The saturation field of a spin-½ Heisenberg strip with four sites, one triangle and one square per cell

Each cell n ∈ ℤ has spins aₙ, bₙ, cₙ and dₙ of length ½ (ħ = 1), and

H = H₀ − h Sᶻ_total, with H₀ = Σₙ [−1.5 (aₙ·bₙ + aₙ·aₙ₊₁ + cₙ·dₙ + dₙ·aₙ₊₁) + aₙ·cₙ + bₙ·cₙ].

Bracket h_sat, the least h at which the polarized state is a ground state.

Bounds and percentage ranges are rounded outwards (lower ends down, upper ends up), but values after ≈ are rounded to the nearest. Excesses come from the printed numbers.

The polarized state has ⟨H₀⟩ = −4 × 1.5 × 1/4 + 2 × 1/4 = −1 per cell. A magnon (one spin lowered by a step) of momentum k costs an eigenvalue of h + T, where the Hermitian matrix T has

T_aa = 2.5 − 1.5 cos k, T_bb = 0.25, T_cc = −0.25, T_dd = 1.5, T_ab = −0.75, T_ac = 0.5, T_ad = −0.75 e^(−ik), T_bc = 0.5, T_bd = 0, T_cd = −0.75.

With u = cos k, det(h + T) = h⁴ − 1.5uh³ + 4h³ − 2.25uh² + 1.5h² + 1.875uh − 4.3125h + (189/128)u − 189/128. This is h(h³ + 2.5h² − 0.75h − 2.4375) at k = 0 and h⁴ + 5.5h³ + 3.75h² − 6.1875h − 189/64 at k = π. Over all k, the largest root in h occurs at k = 0. Below it a magnon lowers the energy, so h_sat ≥ h₁ ≈ 0.95540.

For each spin let ν = ½ − Sᶻ and β = S⁺. Then, summing the quadratic form over sites, H = const + β†(h + T)β + V, with

V = Σₙ [−1.5 [ν(aₙ)ν(bₙ) + ν(aₙ)ν(aₙ₊₁) + ν(cₙ)ν(dₙ) + ν(dₙ)ν(aₙ₊₁)] + ν(aₙ)ν(cₙ) + ν(bₙ)ν(cₙ)].

Magnons attract through ν(aₙ)ν(bₙ), ν(aₙ)ν(aₙ₊₁), ν(cₙ)ν(dₙ) and ν(dₙ)ν(aₙ₊₁), so h₁ might not suffice.

N magnons that change H₀ by E prove h_sat ≥ −E/N. Each row below limits the span from the first magnon to the last, in sites ordered a₁, b₁, c₁, d₁, a₂, …, which cramps the larger N.

N | greatest span | states | momentum | mean span | h_sat ≥ | above h₁?
2 | 48 | 192 | 0 | 5.5 | 0.95959 | yes
3 | 24 | 1104 | 0 | 9.5 | 0.96133 | yes
4 | 16 | 2240 | π | 12.0 | 0.95885 | yes
5 | 12 | 1980 | π | 11.3 | 0.68458 | no
6 | 12 | 3168 | π | 11.2 | 0.56491 | no

The three magnons favour c₁c₂c₃ (15%), c₁c₂b₃ (6.4%) and c₁b₂c₃ (5.9%), with the rest spread over other configurations. A matrix-product state of bond dimension 16 has ⟨H₀⟩ ≤ −1.965382 and ⟨Sᶻ⟩ ≥ 1.000000 per cell, which gives h_sat ≥ (−1 + 1.965382)/(2 − 1.000000) ≥ 0.96538.

From above, H is the sum of the translates of

K = −(3/2) (a₁·b₁ + a₁·a₂ + c₁·d₁ + d₁·a₂) + a₁·c₁ + b₁·c₁ − h[(1/2) (aᶻ₁ + aᶻ₂) + bᶻ₁ + cᶻ₁ + dᶻ₁],

whose polarized state lies below all its states with 1, 2, 3 and 4 magnons beyond h ≈ 1.1754, 0.668, 0.460 and 0.343 respectively (no larger number needs more than the highest of these), so h_sat ≤ 1.176. Longer runs of sites, and added terms that cancel between translates, give these upper bounds:

best cluster tried of each length | equal shares | best terms added | excess over 0.96538 | time
a₁…a₂ | 1.176 | 0.9706 | 0.54% | 0.06 s
d₁…a₃ | 1.195 | 0.9706 | 0.54% | 0.07 s
c₁…a₃ | 2.071 | 0.9693 | 0.41% | 0.08 s
d₁…c₃ | 1.358 | 0.9686 | 0.33% | 0.3 s
a₁…a₃ | 1.135 | 0.9667 | 0.14% | 0.8 s
d₁…a₄ | 1.125 | 0.96625 | 0.090% | 4 s

So 0.96538 ≤ h_sat ≤ 0.96625, which exceeds h₁ by 1.0 to 1.2%. The lower bound comes from the matrix-product state, and the upper from the row d₁…a₄, by separate certificates that are not printed.

With coupling g on aₙ·bₙ + aₙ·aₙ₊₁ + cₙ·dₙ + dₙ·aₙ₊₁:

g | h₁ | reached at | best upper bound on d₁…a₄
−0.375 | 1.3509 | k = 0 | 1.3509
−0.75 | 1.2126 | k = 0 | 1.2126
−2.25 | 0.7767 | k = π | 0.7821
−3 | 0.6257 | k = π | 0.6258
−4.5 | 0.3499 | k = π | 0.3500